The electric field gradient at O6 in oxamide from energy bounds alone

Oxamide, C₂H₄N₂O₂, is the planar all-trans zigzag NH₂–C(O)–C(O)–NH₂, numbered 1 to 4 in that order, with O5 on C2 and O6 on C3. Its chain bonds lie in the yz plane at ±30° to +y, with the even atoms towards +z, and all its angles are 120°. Its bonds, and their symmetric copies, are N1–C2 = 1.35, C2–C3 = 1.52, C2–O5 = 1.23 and N–H = 1.01 Å. Ĥ is the Coulomb Hamiltonian of 8 π electrons (38 more are frozen) in 6 orbitals: π₁² π₂² π₃² π₄² of Hartree–Fock (RHF) in cc-pVDZ, and the 2 virtual π combinations closest to the STO-3G space. Its rounded integrals define a finite-basis problem, not the continuum one. Energies are in mEh, with totals counted from E(RHF) = −336.749 Eh. The Fock levels are π₁ −614 (23% each on C2 and C3), π₂ −546 (18% each on O5 and O6), π₃ −424 (28% each on N1 and N4), π₄ −412 (31% each on N1 and N4), π₅ 181 (27% each on C2 and C3) and π₆ 363 (35% each on C2 and C3). Percentages are uncertified weights of orbitals on atoms and, below, of vectors in excitations i → a of the RHF determinant (only the largest are listed).

ψ is the lowest of 57 ¹Ag states (in C₂h), and A is the electric field gradient at O6, Σq(3x² − r²)/r⁵ over all other charges q, about that nucleus, averaged over its C₂h images (in a.u.). Operators are projected on these states. Enclose ⟨A⟩ in ψ from the concavity of the lowest energy of Ĥ + λA, using a sharp floor under the second level and these trial states, found anew at each λ in fixed orbitals: Ritz vectors in the Hartree–Fock determinant's Krylov spaces. Bounds are rounded outwards. Widths are taken from the printed bounds; other table entries, intermediate steps and diagnostics use unrounded values.

As exceptions, the worked example's bounds on ⟨A⟩, its δ, each λ* and ratios quoted in the text come from the printed numbers. The Ritz bound U is rounded up, and Temple's L down.

Shell by shell, RHF gives 5.4691 (nuclei and frozen electrons) − 2×0.4586 (π₁) − 2×0.5597 (π₂) − 2×0.6817 (π₃) − 2×0.6208 (π₄) ≈ 0.827. A's spectrum lies between A₋ = −2.27 and A₊ = 5.55. With ψ as a trial state, the lowest ¹Ag level of Ĥ + λ(A − 0.8) obeys E₀(λ) ≤ E₀(0) + λ(⟨A⟩ − 0.8). So ⟨A⟩ is enclosed by a Ritz bound U ≥ E₀(0) and Temple's L = E − σ²/(β − E) ≤ E₀(±λ), where E and σ are a trial state's mean energy and spread. β is the second level (at λ = 0, 84% π₄ → π₅) rounded down, and is proved by an untimed Cholesky factorization after lifting the lowest state. λ is in mEh per a.u.

Krylov 4 (4 functions) has U = −44.723. At λ = 10, L = −43.0065 − 13.595²/(307 + 43.0065) ≈ −43.535, so ⟨A⟩ ≥ 0.8 + (−43.535 + 44.723)/10 ≈ 0.91. At λ = −10, L = −47.5352 − 18.666²/(314 + 47.5352) ≈ −48.499, so ⟨A⟩ ≤ 0.8 + (−44.723 + 48.499)/10 ≈ 1.18.
λ | E | σ | β | L | ⟨A⟩
−50 | −69.169 | 26.6 | 317 | −71.004 | ≤ 1.33
−20 | −51.416 | 20.9 | 316 | −52.611 | ≤ 1.20
−10 | −47.535 | 18.7 | 314 | −48.499 | ≤ 1.18
−5 | −45.994 | 17.4 | 312 | −46.844 | ≤ 1.23
−2 | −45.199 | 16.7 | 311 | −45.980 | ≤ 1.43
0 | −44.724 | 16.2 | 311 | −45.459 | –
2 | −44.292 | 15.6 | 310 | −44.983 | ≥ 0.67
5 | −43.727 | 14.9 | 309 | −44.354 | ≥ 0.87
10 | −43.007 | 13.6 | 307 | −43.535 | ≥ 0.91
20 | −42.397 | 11.5 | 302 | −42.783 | ≥ 0.89
50 | −47.269 | 17.5 | 284 | −48.190 | ≥ 0.73

Summed over excited states, the uncertified curvature −E₀″(0) is χ = 2×0.984²/356 (84% π₄ → π₅) + 2×0.948²/532 (60% π₁ → π₅) + 2×0.297²/556 (43% π₃ → π₆) + 2×0.495²/630 (61% π₂ → π₆) + … ≈ 0.0111. If the uncertainty δ = U − L(0) = 0.736 and χ stayed constant, ±λ would give a width of 2δ/λ + χλ, which is least, 0.26, at λ* = √(1.472/0.0111) ≈ 12. Of the actual 0.27, rounding aside, about 43% comes from curvature, 37% from the errors of L and the rest from the error of U. Upper bounds E cannot replace L: doing so at λ = ±1 would claim [1.0213, 1.0322], and miss the true 1.0357.

For each trial space, trying round λ in a range set by λ*, the excitation gap and A's spread, and with the width in units of 0.209, the distance from RHF's 0.827 to the uncertified true 1.036:
trial | dimension | ms each | δ | λ* | best λ tried | lower | upper | width
RHF | 1 | <0.1 | 150 | 160 | ±100 | A₋ | 3.6 | 28
Krylov 2 | 2 | 0.2 | 12 | 46 | ±50 | 0.4 | 1.7 | 6.2
Krylov 4 | 4 | 0.3 | 0.74 | 12 | ±10 | 0.91 | 1.18 | 1.3
Krylov 6 | 6 | 0.5 | 0.024 | 2.1 | ±2 | 1.013 | 1.060 | 0.22
Krylov 8 | 8 | 0.6 | 0.0027 | 0.70 | ±0.5 | 1.027 | 1.044 | 0.081

From Krylov 4 to Krylov 8, δ shrinks 270-fold and the width 16-fold. The RHF value, 0.8274, is first excluded by Krylov 4, and Krylov 8 proves that correlation in this space raises ⟨A⟩ by 0.199 to 0.217 a.u. ⟨A⟩ is positive, as Krylov 2 is the first to prove. Of the uncertified shift, 0.209, changes of occupation (chiefly π₁ −0.022, π₃ −0.026, π₄ −0.024, π₅ +0.060 and π₆ +0.034) supply −0.020. The other 0.229 is off-diagonal, A_pq times the density matrix, with its largest terms from π₁–π₅ (2×0.654×0.0452 ≈ 0.059), π₄–π₅ (2×0.754×0.0345 ≈ 0.052) and π₂–π₆ (2×0.605×0.0359 ≈ 0.043).

Varying C2–O5, with new orbitals but λ kept near its best value above, Krylov 8 gives:
C2–O5 | RHF value | β − U | δ | λ | lower | upper
1.10 Å | 1.18 | 418 | 0.00091 | ±0.5 | 1.3209 | 1.3300
1.23 Å | 0.83 | 356 | 0.0027 | ±0.5 | 1.027 | 1.044
1.40 Å | 0.16 | 284 | 0.0037 | ±1 | 0.412 | 0.433
1.50 Å | −0.37 | 251 | 0.0061 | ±1 | −0.150 | −0.124

So ⟨A⟩ falls at each step from 1.10 Å to 1.50 Å, and it has opposite signs at 1.40 Å and 1.50 Å.